Carrying a lower bound's operators from one molecule to another: 4 electrons in 5 orbitals of [H₃C···H···CH₂CH₃]⁺ with H1 1.20 Å from C2 and 1.49 Å from C6

The reacting complex [H₃C···H···CH₂CH₃]⁺, with H1 1.20 Å from C2 and 1.49 Å from C6, in a straight line. Bond lengths in Å: C2–H5 1.08. We keep 4 electrons in 5 atom-centred combinations of RHF/6-31G orbitals, and freeze the other 22. They are 1 = sp(C2→H5), 2 = s(H5), 3 = s(H1), 4 = sp(C2), 5 = p(C6).

Let a_p and b_p remove an up and a down electron from orbital p, and E_pq = a_p†a_q + b_p†b_q. Then H = Σ h_pq E_pq + ½ Σ (pq|rs) (E_pq E_rs − δ_qr E_ps) is defined by these rounded integrals, with h_pq = h_qp and (pq|rs) = (qp|rs) = (rs|pq). Any others are set to zero. That can drop small repulsion integrals, apart from their mean field, which we add to h. With that and the rounding, this H is only a model of the active space. Energies are in millihartree.
h11 = −2046, h22 = −1616, h33 = −1721, h44 = −1970, h55 = −1190, h12 = −420, h13 = −61, h14 = −133, h15 = 4, h23 = −23, h24 = −20, h25 = −5, h34 = −357, h35 = −279, h45 = 14
(11|11) = 787, (11|22) = 494, (11|33) = 374, (11|44) = 640, (11|55) = 204, (22|22) = 833, (22|33) = 260, (22|44) = 376, (22|55) = 167, (33|33) = 883, (33|44) = 469, (33|55) = 399, (44|44) = 732, (44|55) = 232, (55|55) = 677
(12|12) = 14, (13|13) = 4, (14|14) = 69, (24|24) = 5, (34|34) = 13, (35|35) = 10
(11|12) = 5, (11|13) = 10, (11|14) = 24, (11|15) = 5, (11|23) = −4, (11|24) = 6, (11|34) = −26, (11|35) = 2, (11|45) = 4, (22|12) = 28, (22|13) = 8, (22|14) = 13, (22|15) = 4, (22|23) = −6, (22|24) = −17, (22|25) = −2, (22|34) = −10, (22|35) = 3, (33|12) = −5, (33|13) = −15, (33|14) = 34, (33|15) = −3, (33|23) = −6, (33|24) = 13, (33|34) = 14, (33|35) = 8, (33|45) = 4, (44|12) = −17, (44|13) = 6, (44|14) = 29, (44|23) = −4, (44|24) = 16, (44|34) = −9, (44|45) = 7, (55|13) = −9, (55|14) = 11, (55|24) = 5, (55|25) = −2, (55|35) = −18, (55|45) = 7
(12|14) = 4, (12|24) = −2, (13|14) = −6, (14|24) = −3, (14|34) = 8

E₀ is the lowest energy of this finite-basis H for 4 electrons with total spin 0. ⟨H⟩ is linear in the moments γ_pq = ⟨E_pq⟩ and Γ(pq|rs) = ⟨E_pq E_rs⟩ − δ_qr γ_ps, the spin-free one- and two-electron reduced density matrices (RDMs). As H is real, we can take the state to be real, with γ_pq = γ_qp and Γ(pq|rs) = Γ(rs|pq) = Γ(qp|sr). Minimizing ⟨H⟩ over all values of the moments that meet a chosen set of necessary conditions is a semidefinite program, and gives a lower bound (the variational 2-RDM method, or bootstrap).

Our operators are the excitations E_pq, the triplet excitations M_pq = √6 b_p†a_q, the singlet pairs S_pq = b_q a_p + b_p a_q, the triplet pairs T_pq = √6 a_q a_p, the hole pairs S† and T†, and c_p = √2 a_p and c†. The square roots only clear fractions. Averaging a state over all directions of its spin leaves γ and Γ unchanged, so we always do so, for trial states too. Then γ and Γ determine the averages of our operators' products. Normal ordering gives
⟨S_pq†S_rs⟩ = Γ(pr|qs) + Γ(ps|qr)
⟨T_pq†T_rs⟩ = Γ(pr|qs) − Γ(ps|qr)
For holes, add 2δ_pq w_rs + 2δ_rs w_pq − δ_ps w_rq − δ_rq w_ps to each Γ(pq|rs), where w = δ − γ.

The N-representability conditions that we impose are:
- Sum rules, two for the number of electrons and one for the total spin: Σ γ_pp = 4, Σ_r Γ(pq|rr) = 3γ_pq and Σ_r Γ(pr|rq) = 0.
- Box bounds: 0 ≤ γ_pp ≤ 2, 0 ≤ Γ(pp|qq) ≤ 4, and any other γ is within ±1 and Γ within ±2.
- ⟨A†A⟩ ≥ 0 for each single operator A above.
- The square O†O has ⟨O†O⟩ ≥ 0 for every real combination O of the operators in a chosen basis, so that their moment matrix ⟨A†B⟩ is positive semidefinite. It has a block for each type of operator, and the constant 1 counts as type E. Complete blocks give the P (S, T), Q (S†, T†) and G (E, M) conditions.

This H is small enough to diagonalize, so we do that first. To make a trial state, we take the main kets of the exact lowest state, and optimize and round their amplitudes. This trial state, which we don't normalize, gives an upper bound. In its kets, pq creates the singlet pair a_p†b_q† + a_q†b_p†, and pp creates a_p†b_p†.
ψ = 50|11 33⟩ + 49|12 34⟩ + 48|11 34⟩ + 47|12 33⟩ + 34|22 34⟩ + 33|11 35⟩ + 33|12 44⟩ + 31|11 45⟩ + 30|11 44⟩ + 30|12 35⟩ + 30|12 45⟩ + 30|22 33⟩ + 24|22 44⟩ + 20|22 45⟩ + 18|22 35⟩ + 13|11 55⟩ + 11|12 55⟩ + 6|22 55⟩ − 5|25 44⟩ − 4|15 34⟩ − 4|15 44⟩ − 4|25 34⟩ − 3|15 33⟩ − 3|25 33⟩ − 2|11 23⟩ + 2|14 23⟩ − 2|33 44⟩ − 2|35 44⟩ − |14 33⟩ + |24 55⟩
Its energy is U ≈ −6259.386, and its correlation energy, counted from the determinant of its most occupied natural orbitals, is 35. The orbitals hold 1.17, 0.83, 0.94, 0.73 and 0.34 electrons, each rounded separately. By the gap we mean U minus the lower bound, and by a gain or loss a rise or fall of the lower bound. We also solve with complete blocks beforehand, and use that bound and E₀ to judge our progress and decide when to stop.

We start with these operators in the basis:
Complete blocks: E, M
The bound is then −6273.88.

At each step we look for single operators or small groups that would rule out the current minimizer, and shortlist them, mainly by cheap estimates that use ψ. We try each candidate by solving again, and keep the one that raises the bound most per operator. Those that we show or work through are picked afterwards: the winner, and a sample that favours large gains and violations. Choices are made before rounding, and ties or very near ties are broken arbitrarily. Gains, losses and computed bounds follow from the rounded gaps, so a very small gain or loss shows as zero. Moments, matrix entries, weights and other diagnostics are each rounded from unrounded values, so they can disagree in the last digits, or show as zero when small. Numbers are computed in floating point unless they are called proved. Proved bounds are rounded outwards, and the windows between them come from the printed numbers, as do percentages. By the minimizer we mean the optimal moments, taken near their analytic centre if they aren't unique.

The dual solution is a certificate: it writes ⟨H⟩ as the bound plus nonnegative terms, such as weighted squares. A term's slack is its value in ψ, so the slacks add up to the gap and show where the bound, or ψ, falls short. In a tight certificate, an operator's square can therefore have a large weight only if the operator nearly annihilates ψ. A certificate's split into squares isn't unique, so squares that we quote in different places can come from different splits. If a square averages to −v at the minimizer, forcing it up to zero should raise the bound by about kv²/2, where k is its stiffness. A new operator often gains more than that, since it allows other squares too. One extra solve gives the stiffness of every square: 1/k = gᵀ(∇²Φ)⁻¹g, where g is the gradient of that average with respect to the independent moments, and Φ = −μ Σ log det is the interior-point solver's barrier, summed over the blocks and scalar inequalities, at the central path's point with μ = gap/200.

Step 1. The gap is 14.49. We try 22 candidates, and show 10.
Slack in each block or other part of the certificate, leaving out any that rounds to zero: single operators 0.1, E 8.4, M 6.0.
Terms with most slack, taking at most one from each block: the square of E11 + 0.95 E22 + 0.73 E44 − 2.39 + … with weight 415 has 2.7; the square of M35 − M33 − 0.61 M53 − 0.54 M44 + … with weight 51 has 2.4.
The off-diagonal moments that lower the minimizer's energy most, relative to ψ, are Γ(14|14) = −0.11 (−0.01 in ψ; coefficient 69 in ⟨H⟩, counting every term with this moment), γ13 = 0.051 (0.028 in ψ; coefficient −122 in ⟨H⟩), γ14 = 0.038 (0.028 in ψ; coefficient −266 in ⟨H⟩) and γ35 = 0.552 (0.548 in ψ; coefficient −558 in ⟨H⟩).
add | lowest eigenvector of the enlarged matrix | eigenvalue −v | eigenvector's square in ψ | k | kv²/2 | gain
S12, S22 | 0.8 S22 − 0.5 S12 | −0.0074 | 0.0025 | 11000 | 0.30 | 0.30
S12, S22, S55 | 0.7 S55 + 0.6 S22 − 0.3 S12 | −0.065 | 0.030 | 440 | 0.93 | 0.90
S22, S34, S44, S55 | 0.7 S55 + 0.6 S44 − 0.4 S34 + 0.3 S22 | −0.094 | 0.049 | 560 | 2.5 | 6.35
S22, S55 | S55 + 0.2 S22 | −0.025 | 0.070 | 550 | 0.17 | 0.16
S33, S45 | 0.8 S45 − 0.6 S33 | −0.0073 | 0.0068 | 21000 | 0.56 | 0.57
S34, S44 | 0.9 S44 − 0.5 S34 | −0.0078 | 0.0051 | 11000 | 0.33 | 0.33
S34, S55 | S55 − 0.2 S34 | −0.024 | 0.0030 | 11000 | 3.2 | 2.37
S35, S55 | S55 − 0.3 S35 | −0.024 | 0.0032 | 10000 | 2.9 | 2.98
S11†, S12†, S22†, S44† | 0.7 S12† + 0.6 S11† + 0.4 S22† + 0.2 S44† | −0.031 | 0.031 | 3500 | 1.7 | 1.80
T24, T34, T35 | 0.7 T34 + 0.7 T35 − 0.09 T24 | −0.017 | 0.0026 | 14000 | 2.0 | 1.65
We keep S22, S34, S44 and S55. The operator S34 − 1.1 S44 takes an electron from the antibonding combination of s(H1) and sp(C2), φ3 − 1.1φ4 (where φ_p is orbital p), which holds only 0.017 electrons. So its square averages to only 0.057 in ψ, against 0.79 for S34 alone. The new certificate has S34 in the square of S44 + 0.91 S55 − 0.84 S34 + 0.11 S22, with weight 82.

Step 2. The gap is 8.14. We try 23 candidates, and show 12.
Terms with most slack: the square of E11 + 0.99 E22 − 0.54 E14 − 1.5 + … with weight 162 has 2.3; the square of M43 + 0.9 M35 − 0.7 M44 − 0.59 M11 + … with weight 29 has 0.7; the square of S44 − 0.73 S34 + 0.38 S55 + 0.14 S22 with weight 77 has 0.6.
(a) The minimizer has Γ(35|35) = 0.0794 (0.091 in ψ; coefficient 10 in ⟨H⟩), Γ(33|33) = 0.365 (0.383 in ψ), Γ(33|34) = 0.3833, Γ(33|44) = 0.406, Γ(34|43) = 0.398, Γ(35|45) = 0.0874 and Γ(55|55) = 0.0194. For O = S34 − S55 − 0.8 S33,
⟨O†O⟩ = [Γ(33|44) + Γ(34|43)] + 2Γ(55|55) + 1.28Γ(33|33) − 4Γ(35|45) − 3.2Γ(33|34) + 3.2Γ(35|35) = 0.8040 + 0.0388 + 0.4672 − 0.3496 − 1.2266 + 0.2541 = −0.0121, against 0.0061 in ψ.
Adding S33 would give the enlarged matrix the lowest eigenvalue −0.0068, whose eigenvector's square has stiffness 11000, which suggests a gain of 0.25. It gains 0.53.
(b) The minimizer has Γ(25|45) = −0.024 (−0.001 in ψ; coefficient 0 in ⟨H⟩) and Γ(55|55) = 0.0194 (0.0219 in ψ). For A = S55, B = S34 and C = S24,
⟨A†A⟩ = 2Γ(55|55) = 0.0388
⟨A†B⟩ = 2Γ(35|45) = 0.175, ⟨B†B⟩ = Γ(33|44) + Γ(34|43) = 0.80
⟨A†C⟩ = 2Γ(25|45) = −0.048, ⟨B†C⟩ = Γ(23|44) + Γ(24|43) = 0.00, ⟨C†C⟩ = Γ(22|44) + Γ(24|42) = 0.33
So O = A − 0.2B + 0.1C has ⟨O†O⟩ = −0.0055, against 0.0042 in ψ.
Adding S24 would give eigenvalue −0.0067 and stiffness 13000, so we expect 0.29. It gains 0.49.
Gains from other candidates: S11 and S12 → 0.91; S12 → 0.40; S14 → 0.43; S15 → 0.38; S25 → 0.41; S35 → 0.51; T12 and T24 → 0.52; T12 and T25 → 0.45; T12, T25 and T34 → 0.67; T12 and T35 → 0.14.
We keep S33, which takes a singlet pair from s(H1). The operator S33 − 1.1 S34 takes an electron from the antibonding combination of s(H1) and sp(C2), φ3 − 1.1φ4, which holds only 0.017 electrons. So its square averages to only 0.015 in ψ, against 0.77 for S33 alone. The new certificate has S33 in the square of S34 − 0.77 S44 − 0.54 S55 − 0.4 S33 + …, with weight 100.

In tables, O combines the new operators, and perhaps some already in the basis, so that its square has a negative average at the minimizer.

Steps 3 to 7, showing only what we keep:
step | gap | add | O | ⟨O†O⟩ | in ψ | gain
3 | 7.61 | S35 | S55 − 0.4 S35 | −0.0041 | 0.00067 | 0.80
4 | 6.81 | S12 | S22 − 0.6 S12 + 0.6 S55 | −0.021 | 0.024 | 0.43
5 | 6.38 | S11 | S44 + 0.8 S11 − 0.8 S12 − 0.6 S34 | −0.029 | 0.0083 | 0.40
6 | 5.98 | S13 | S11 − S12 − 0.7 S35 + 0.7 S44 − 0.2 S13 | −0.015 | 0.011 | 0.33
7 | 5.65 | T12, T24, T34 | T12 − 0.5 T34 + 0.1 T24 | −0.0085 | 0.0071 | 0.71

With 12 operators added, the gap is 4.94. We stop here, and accept this gap against the 3.05 that complete blocks would leave. We try removing each operator in turn, and drop E51, E55, M32, M51 and M55, which add little. The gap is then 5.08.

The sum-of-squares certificate for the conditions that we chose, rounded to rational numbers and verified in exact arithmetic, proves E₀ ≥ −6264.47. These are some of its main squares:
weight | operator | slack
404 | E11 + 0.45 E44 + 0.33 E22 − 1.5 + … | 0.6
331 | E22 + 0.53 E12 − 0.33 E21 − 0.8 + … | 0.5
54 | M12 − 0.89 M11 − 0.54 M21 + 0.33 M22 + … | 0.2
37 | M44 − 0.74 M43 + 0.44 M33 + 0.43 M22 + … | 0.3
The operator E22 − 0.8 E21 takes an electron from the antibonding combination of s(H5) and sp(C2→H5), φ2 − 0.8φ1, which holds only 0.019 electrons. So its square averages to only 0.041 in ψ, against 1.1 for E22 alone.
The operator M12 − 0.8 M11 takes an electron from the antibonding combination of s(H5) and sp(C2→H5), φ2 − 0.8φ1, which holds only 0.019 electrons. So its square averages to only 0.033 in ψ, against 0.78 for M12 alone.
The operator M44 − 0.9 M43 takes an electron from the antibonding combination of sp(C2) and s(H1), φ4 − 0.9φ3, which holds only 0.017 electrons. So its square averages to only 0.026 in ψ, against 1.7 for M44 alone.

With the trial state, we have proved −6264.47 ≤ E₀ ≤ −6259.38, a window of 5.09, or 15% of ψ's correlation energy. Our earlier diagonalization gave E₀ ≈ −6261.00, so the lower bound is off by 3.47 and the upper by 1.62.

The next molecule: Alane (AlH₃, SMILES [AlH3]), with its Al–H4 bond stretched from 1.55 to 3.25 Å. Bond lengths in Å: Al–H3 1.55. We keep 4 electrons in 5 atom-centred combinations of RHF/6-31G orbitals, and freeze the other 12. They are 1 = sp(Al→H4), 2 = s(H4), 3 = s(H3), 4 = sp(Al→H3), 5 = p(Al). We choose molecules whose active orbitals, when localized, have the same pattern of σ and π bonds, if any. We number each one's orbitals to match the last as well as we can, by their integrals and mean-field density, and carry each operator over by those numbers. H now has these integrals:
h11 = −971, h22 = −956, h33 = −1219, h44 = −1007, h55 = −904, h12 = −38, h13 = 35, h14 = −107, h23 = 1, h24 = 8, h34 = −285
(11|11) = 341, (11|22) = 213, (11|33) = 234, (11|44) = 295, (11|55) = 279, (22|22) = 597, (22|33) = 129, (22|44) = 154, (22|55) = 156, (33|33) = 804, (33|44) = 360, (33|55) = 252, (44|44) = 390, (44|55) = 308, (55|55) = 312
(12|12) = 6, (13|13) = 4, (14|14) = 35, (15|15) = 26, (24|24) = 2, (34|34) = 11, (35|35) = 2, (45|45) = 44
(11|12) = −5, (11|13) = 4, (11|14) = 24, (11|24) = −5, (22|12) = −7, (22|13) = 4, (22|14) = 10, (22|24) = −5, (22|34) = −4, (33|12) = −13, (33|13) = −24, (33|14) = 5, (33|23) = −6, (33|24) = 3, (33|34) = 3, (44|12) = −15, (44|13) = −7, (44|14) = 18, (44|34) = 18, (55|12) = −8, (55|14) = 10, (55|34) = 4
(13|14) = −2, (13|34) = −2, (14|24) = −6, (15|45) = 14, (25|45) = 2, (35|45) = 2

As before, we first diagonalize H, solve with complete blocks, and make a trial state:
ψ = 100|12 34⟩ + 93|12 33⟩ + 70|12 44⟩ + 60|22 34⟩ + 54|22 33⟩ + 44|22 44⟩ + 32|11 34⟩ + 31|11 33⟩ + 22|11 44⟩ − 20|23 44⟩ + 16|24 33⟩ − 12|11 23⟩ + 8|13 22⟩ + 7|23 55⟩ − 5|11 24⟩ − 4|12 55⟩ − 4|13 44⟩ + 3|14 22⟩ + 3|14 33⟩ − 3|22 55⟩ + 3|24 55⟩ − 2|11 22⟩
Its energy is U ≈ −3301.655, and its correlation energy, counted from the determinant of its most occupied natural orbitals, is 62. The orbitals hold 0.89, 1.10, 1.11, 0.90 and 0.00 electrons.

With the same 58 operators, the bound is −3306.24 and the gap is 4.58. This is what removing some of them would lose, for the last H and for this one:
operator | loss before | loss now
E13 | 0.25 | 0.94
E22 | 8.62 | 28.6
E32 | 0.74 | 0.20
E44 | 6.38 | 4.92
E45 | 0.24 | 0.73
M21 | 0.84 | 1.58
M31 | 0.28 | 0.61
S22 | 0.35 | 0.24
S44 | 2.82 | 0.46

Step 1. The gap is 4.58. We try 17 candidates, and show 7.
Slack by part: box bounds 0.01, single operators 0.02, E 2.03, M 1.55, S 0.97.
(a) The minimizer has Γ(15|45) = −0.058 (−0.02 in ψ; coefficient 28 in ⟨H⟩), Γ(11|33) = 0.97, Γ(11|34) = 0.844, Γ(11|44) = 0.759, Γ(13|31) = −0.45, Γ(13|41) = −0.420, Γ(14|41) = −0.408, Γ(15|35) = −0.040 and Γ(55|55) = 0.014. For O = S55 + 0.9 S14 − 0.6 S13,
⟨O†O⟩ = 2Γ(55|55) + 0.81[Γ(11|44) + Γ(14|41)] + 0.36[Γ(11|33) + Γ(13|31)] + 3.6Γ(15|45) − 2.4Γ(15|35) − 1.08[Γ(11|34) + Γ(13|41)] = 0.028 + 0.284 + 0.187 − 0.209 + 0.096 − 0.458 = −0.072, against 0.018 in ψ.
Adding S14 would give eigenvalue −0.049 and stiffness 700, so we expect 0.84. It gains 0.66.
(b) The minimizer has Γ(14|55) = 0.013 (−0.001 in ψ; coefficient 20 in ⟨H⟩), Γ(15|54) = −0.005 (0.000 in ψ; coefficient 28 in ⟨H⟩), Γ(11|55) = 0, Γ(15|51) = 0, Γ(44|55) = 0.012 and Γ(45|54) = −0.009. For O = T15 − 0.6 T45,
⟨O†O⟩ = [Γ(11|55) − Γ(15|51)] + 0.36[Γ(44|55) − Γ(45|54)] − 1.2[Γ(14|55) − Γ(15|54)] = 0.0000 + 0.0076 − 0.0216 = −0.0140, against 0.0024 in ψ.
Adding T15 and T45 would give eigenvalue −0.010 and stiffness 1800, so we expect 0.09. They gain 0.14, though neither helps alone.
Gains from other candidates: M32 → 0.12; S11†, S33† and S34† → 0.69; T13 → 0.07; T15 and T25 → 0.26; T15, T25 and T45 → 0.37.
We keep S14, which takes a singlet pair from sp(Al→H4) and sp(Al→H3). To see why S14 and S13 go together, note that S14|12 34⟩ = S13|12 33⟩. These kets have amplitudes 100 and 93 in ψ, so they cancel in S14 − 1.1 S13. Its square averages to 0.048 in ψ, against 0.39 for S14 alone. The new certificate has S14 in the square of S14 + 0.8 S55 − 0.78 S13 + 0.66 S34 + …, with weight 8.8, and its cross terms with S14 supply all of the coefficient 28 of Γ(15|45) in ⟨H⟩.

Step 2. The gap is 3.92. We try 19 candidates, and show 8.
(a) The minimizer has Γ(25|35) = −0.027 (−0.012 in ψ; coefficient 0 in ⟨H⟩) and Γ(15|25) = −0.033 (−0.002 in ψ; coefficient 0 in ⟨H⟩). For A = S55, B = S23, C = S24 and D = S12,
⟨A†A⟩ = 2Γ(55|55) = 0.028
⟨A†B⟩ = 2Γ(25|35) = −0.054, ⟨B†B⟩ = Γ(22|33) + Γ(23|32) = 0.621
⟨A†C⟩ = 2Γ(25|45) = −0.027, ⟨B†C⟩ = Γ(22|34) + Γ(23|42) = 0.531, ⟨C†C⟩ = Γ(22|44) + Γ(24|42) = 0.539
⟨A†D⟩ = 2Γ(15|25) = −0.066, ⟨B†D⟩ = Γ(12|23) + Γ(13|22) = −0.179, ⟨C†D⟩ = Γ(12|24) + Γ(14|22) = 0.155, ⟨D†D⟩ = Γ(11|22) + Γ(12|21) = 1.57
So O = A + 0.9B − 0.9C + 0.2D has ⟨O†O⟩ = −0.025, against 0.036 in ψ.
Adding S23 and S24 would give eigenvalue −0.027 and stiffness 270, so we expect 0.10. They gain 0.28, and separately they gain 0.10 and 0.09.
(b) The minimizer has Γ(13|13) = −0.06 (−0.01 in ψ; coefficient 4 in ⟨H⟩) and Γ(13|14) = −0.05 (0.00 in ψ; coefficient −4 in ⟨H⟩). For A = S33†, B = S34† and C = S11†,
⟨A†A⟩ = 4 − 4γ33 + 2Γ(33|33) = 0.588
⟨A†B⟩ = −2γ34 + 2Γ(33|34) = −0.833, ⟨B†B⟩ = 2 − γ33 − γ44 + Γ(33|44) + Γ(34|43) = 1.18
⟨A†C⟩ = 2Γ(13|13) = −0.11, ⟨B†C⟩ = 2Γ(13|14) = −0.11, ⟨C†C⟩ = 4 − 4γ11 + 2Γ(11|11) = 0.68
So O = A + 0.7B + 0.3C has ⟨O†O⟩ = −0.051, against 0.053 in ψ.
Adding S11†, S33† and S34† would give eigenvalue −0.034 and stiffness 930, so we expect 0.54. They gain 0.81.
Gains from other candidates: M32 → 0.14; M51 → 0.03; S24 → 0.09; S12† and S22† → 0.12; S12†, S33† and S34† → 0.15; T15 and T25 → 0.31.
We keep S11†, S33† and S34†. Note that S33†|12 44⟩ = −S34†|12 34⟩. These kets have amplitudes 70 and 100 in ψ, so they cancel in S33† + 0.7 S34†. Its square averages to 0.0034 in ψ, against 0.58 for S33† alone. The new certificate has S34† in the square of S33† + 0.71 S34† + 0.1 S11†, with weight 44, and its cross terms with S34† supply −124 of the coefficient −570 of γ34 in ⟨H⟩.

Step 3. The gap is 3.11. We try 22 candidates, and show 8.
Terms with most slack: the square of S55 + 0.34 S44 + 0.31 S14 − 0.28 S34 + … with weight 41 has 0.7; the square of E22 + 0.92 E33 − 0.66 E41 − 1.19 + … with weight 25 has 0.5; the square of S33† + 0.71 S34† + 0.1 S11† with weight 44 has 0.33.
(a) The minimizer has Γ(14|33) = 0.175 (0.165 in ψ; coefficient 10 in ⟨H⟩) and Γ(34|43) = 0.5680 (0.5657 in ψ; coefficient 11 in ⟨H⟩). For A = T34 and B = T13,
⟨A†A⟩ = Γ(33|44) − Γ(34|43) = 0.0480
⟨A†B⟩ = Γ(13|34) − Γ(14|33) = −0.2658, ⟨B†B⟩ = Γ(11|33) − Γ(13|31) = 1.439
So O = A + 0.18B has ⟨O†O⟩ = −0.0011, against 0.0014 in ψ.
Adding T13 would give eigenvalue −0.0084 and stiffness 950, so we expect 0.03. It gains 0.06.
(b) The minimizer has Γ(25|35) = −0.026 (−0.012 in ψ; coefficient 0 in ⟨H⟩) and Γ(15|25) = −0.031 (−0.002 in ψ; coefficient 0 in ⟨H⟩). For A = S55, B = S23, C = S24 and D = S12,
⟨A†A⟩ = 2Γ(55|55) = 0.030
⟨A†B⟩ = 2Γ(25|35) = −0.053, ⟨B†B⟩ = Γ(22|33) + Γ(23|32) = 0.612
⟨A†C⟩ = 2Γ(25|45) = −0.023, ⟨B†C⟩ = Γ(22|34) + Γ(23|42) = 0.525, ⟨C†C⟩ = Γ(22|44) + Γ(24|42) = 0.537
⟨A†D⟩ = 2Γ(15|25) = −0.061, ⟨B†D⟩ = Γ(12|23) + Γ(13|22) = −0.174, ⟨C†D⟩ = Γ(12|24) + Γ(14|22) = 0.160, ⟨D†D⟩ = Γ(11|22) + Γ(12|21) = 1.57
So O = A + 0.9B − 0.9C + 0.2D has ⟨O†O⟩ = −0.026, against 0.036 in ψ.
Adding S23 and S24 would give eigenvalue −0.031 and stiffness 280, so we expect 0.13. They gain 0.35, and separately they gain 0.10 and 0.14.
(c) The minimizer has Γ(12|55) = −0.021 (0.001 in ψ; coefficient −16 in ⟨H⟩), Γ(15|52) = 0.013 (0.000 in ψ; coefficient 0 in ⟨H⟩), Γ(11|55) = 0, Γ(15|51) = 0, Γ(22|55) = 0.013 and Γ(25|52) = −0.001. For O = T15 + 0.8 T25,
⟨O†O⟩ = [Γ(11|55) − Γ(15|51)] + 0.64[Γ(22|55) − Γ(25|52)] + 1.6[Γ(12|55) − Γ(15|52)] = 0.000 + 0.009 − 0.054 = −0.045, against 0.0063 in ψ.
Adding T15 and T25 would give eigenvalue −0.028 and stiffness 470, so we expect 0.18. They gain 0.28, though neither helps alone.
Gains from other candidates: M32 → 0.10; M51 → 0.03; S12† → 0.04; S55† → 0.43; T14 → 0.01.
We keep S55†, which puts a singlet pair into p(Al).

With 5 operators added, the gap is 2.678. We stop here, and accept this gap against the 1.634 that complete blocks would leave. We try removing each operator in turn, and drop 13 that add little. We keep these, with a gap of 2.762:
Block E: all but E51, E54 and E55
Block M: all but M15, M23, M25, M32, M35, M45, M51, M52, M53, M54 and M55
Block S: all but S15, S23, S24, S25, S35 and S45
Block S†: S11†, S33†, S34†, S55†

The sum-of-squares certificate for the conditions that we chose, rounded to rational numbers and verified in exact arithmetic, proves E₀ ≥ −3304.417. These are some of its main squares:
weight | operator | slack
110 | S33 − 0.83 S34 − 0.13 S44 + 0.09 S13 + … | 0.07
66 | S33† + 0.71 S34† + 0.08 S11† + 0.03 S55† | 0.33
64 | M33 − 0.57 M34 + 0.55 M44 + 0.22 M22 + … | 0.17
38 | M44 + 0.77 M34 − 0.48 M43 + 0.26 M22 + … | 0.12

With the trial state, we have proved −3304.417 ≤ E₀ ≤ −3301.654, a window of 2.763, or 4.5% of ψ's correlation energy. Our earlier diagonalization gave E₀ ≈ −3301.823, so the lower bound is off by 2.594 and the upper by 0.169.

Here is a summary, with the gap that each H has if we give it the final basis, or complete blocks:
molecule | gap at first | added | dropped | kept | gap then | with the final basis | with complete blocks
1 | 14.49 | 12 | 5 | 58 | 5.08 | 17.89 | 3.05
2 | 4.58 | 5 | 13 | 50 | 2.762 | 2.762 | 1.634